Cutting a seven-site cluster with 11 bonds into fragments: lower bounds in the attractive Hubbard model

The seven sites have one orbital each, and the 11 bonds are 1–2–3–4–5–6, 1–3, 2–5, 2–7, 3–6, 3–7 and 4–6. The Hamiltonian is H = −t Σ hᵢⱼ + U Σ nᵢ↑nᵢ↓, where hᵢⱼ = Σσ (c†ᵢσ cⱼσ + h.c.) hops along a bond. Here t = 1 and U = −6, so energies are in units of t.

We bound E₀, the lowest energy of this finite lattice model with six electrons, using interacting pieces of at most six sites.

Bounds are rounded outwards (lower ones down, upper ones up). Gaps and percentages come from the printed numbers.

From above, the best determinant found gives −20.769 and a Lanczos vector of spin 0 over 1225 determinants gives E₀ ≤ −22.030, with a hopping energy of −7.08. For a lower bound, put xᵢ = nᵢ − 1 and qᵢ = xᵢ²/2. Since Σxᵢ = −1, the on-site terms equal −6Σqᵢ + 3, and any multiple μ(Σxᵢ + 1) can be subtracted. If H is cut into pieces, E₀ is at least the sum of their lowest eigenvalues, each taken over all electron numbers N and spins S (Anderson's bound).

Start with the stars (a site and its neighbours). A piece that lies inside a larger one is dropped. Each term is shared equally among those of the four pieces that contain it. Here μ = 0, which leaves a constant of 3.

piece | how many | N, S | energy ≥
−(1/2)(h₁₂ + h₁₃ + h₂₃ + h₂₇ + h₃₄ + h₃₆ + h₃₇) − (1/3)h₄₆ − 3(q₁ + q₇) − 2(q₂ + q₃ + q₄ + q₆) | 1 | 4, 0 | −8.810
−(1/2)(h₁₂ + h₁₃ + h₂₃ + h₂₅ + h₂₇ + h₃₇) − 3(q₁ + q₇) − 2(q₂ + q₃ + q₅) | 1 | 4, 0 | −7.434
−(1/2)(h₂₅ + h₄₅ + h₅₆) − (1/3)h₄₆ − 2(q₂ + q₄ + q₅ + q₆) | 1 | 4, 0 | −5.021
−(1/2)(h₃₄ + h₃₆ + h₄₅ + h₅₆) − (1/3)h₄₆ − 2(q₃ + q₄ + q₅ + q₆) | 1 | 4, 0 | −5.198

So E₀ ≥ 3 − 8.810 − 7.434 − 5.021 − 5.198 = −23.463. The pieces' ground states disagree: ⟨h₄₆⟩ is 0.70 in {3, 4, 5, 6} but 1.06 in {1, 2, 3, 4, 6, 7} (the symmetry-averaged trial state has 0.94), and ⟨q₂⟩ is 0.366 in {1, 2, 3, 5, 7} but 0.450 in {2, 4, 5, 6} (the trial state has 0.419). Moving a little of a term to the piece where it contributes the higher energy raises the sum.

The next table tunes the shares, then adds a free-electron piece that spans the whole graph (its minimum is −Σ|one-electron levels|), and then lets overlapping pieces trade terms Sᵢ·Sⱼ, xᵢxⱼ and longer hops that cancel in the sum. Each entry has its own tuned μ.

pieces | how many | sites in each | equal | tuned | free piece | trades | gap/hopping energy | seconds
bonds | 11 | 2 | −30.78 | −30.39 | −25.87 | −25.87 | 54% | 0.5
stars | 4 | 4–6 | −23.45 | −22.74 | −22.74 | −22.58 | 7.8% | 3.8
connected triples | 19 | 3 | −27.05 | −25.20 | −24.47 | −24.29 | 32% | 1.7
triangles and squares | 6 | 3–4 | −25.35 | −24.73 | −24.38 | −24.15 | 30% | 0.6
connected sets of four | 25 | 4 | −25.66 | −23.36 | −23.35 | −23.06 | 15% | 5.0
fused triangles and squares (joined in pairs where they share a bond) | 6 | 4–5 | −23.85 | −22.79 | −22.79 | −22.65 | 8.8% | 2.1

For the stars, the three steps remove 50%, 0% and 11% of the equal shares' gap.

Here is a whole certificate on the fused triangles and squares, with the shares from the column “trades” rounded. Here μ = −0.02, which leaves a constant of 3.02. One piece is left with no terms. Copies are images under the symmetries of H. A piece's slack is its mean in the symmetry-averaged trial state less its bound.

piece | copies | N, S | energy ≥ | slack
−0.02(h₁₂ + h₂₃) − 0.01h₁₃ + 0.01(h₂₄ + h₃₅) − 0.06h₂₅ − 0.11h₃₄ − 0.03h₄₅ − 0.5q₁ − 1.09q₂ − 1.06q₃ − 0.06q₅ + 0.01(x₁ + x₂ + x₃) + 0.02x₄ + 0.02(x₁x₂ + x₁x₃ + x₂x₃) − 0.02x₃x₄ − 0.01(x₃x₅ + x₄x₅) + 0.91S₁·S₂ + 0.95S₁·S₃ + 1.28S₂·S₃ + 0.26S₂·S₄ + 0.29S₂·S₅ − 0.01S₃·S₄ + 0.42S₃·S₅ − 0.17S₄·S₅ | 4 | 4, 0 | −1.485 | 0.092
−0.96(h₁₂ + h₂₇) − 0.98(h₁₃ + h₃₇) − 0.22h₂₃ − 5(q₁ + q₇) − 1.66q₂ − 0.22q₃ − 0.06x₂ − 0.01x₃ − 0.04(x₁x₂ + x₁x₃ + x₂x₇ + x₃x₇) + 0.21x₂x₃ − 1.82(S₁·S₂ + S₂·S₇) − 1.9(S₁·S₃ + S₃·S₇) − 2.44S₂·S₃ | 1 | 4, 0 | −7.788 | 0.156
−0.7h₂₃ − 0.02(h₂₄ + h₂₆) − 0.76h₂₅ − 0.78(h₃₄ + h₃₆) − 0.04h₃₅ − 0.94(h₄₅ + h₅₆) − h₄₆ + 0.02q₂ − 1.54q₃ − 6(q₄ + q₆) − 5.76q₅ + 0.04x₂ − 0.01x₃ − 0.02(x₄ + x₆) + 0.02x₅ − 0.29x₂x₃ + 0.04(x₃x₄ + x₃x₅ + x₃x₆) + 0.02(x₄x₅ + x₅x₆) − 2.68S₂·S₃ − 0.52(S₂·S₄ + S₂·S₆) − 1.16S₂·S₅ + 0.02(S₃·S₄ + S₃·S₆) − 1.68S₃·S₅ + 0.34(S₄·S₅ + S₅·S₆) | 1 | 2, 0 | −12.007 | 0.160

So E₀ ≥ 3.02 − 4×1.485 − 7.788 − 12.007 = −22.715. The slacks of all copies add up to 0.684, which is this certificate's gap up to rounding, and 54% of that lies in the piece on {1, 2, 3, 4, 5} and its images. The best entry in the table of all the cuts gives −22.58 ≤ E₀ ≤ −22.030.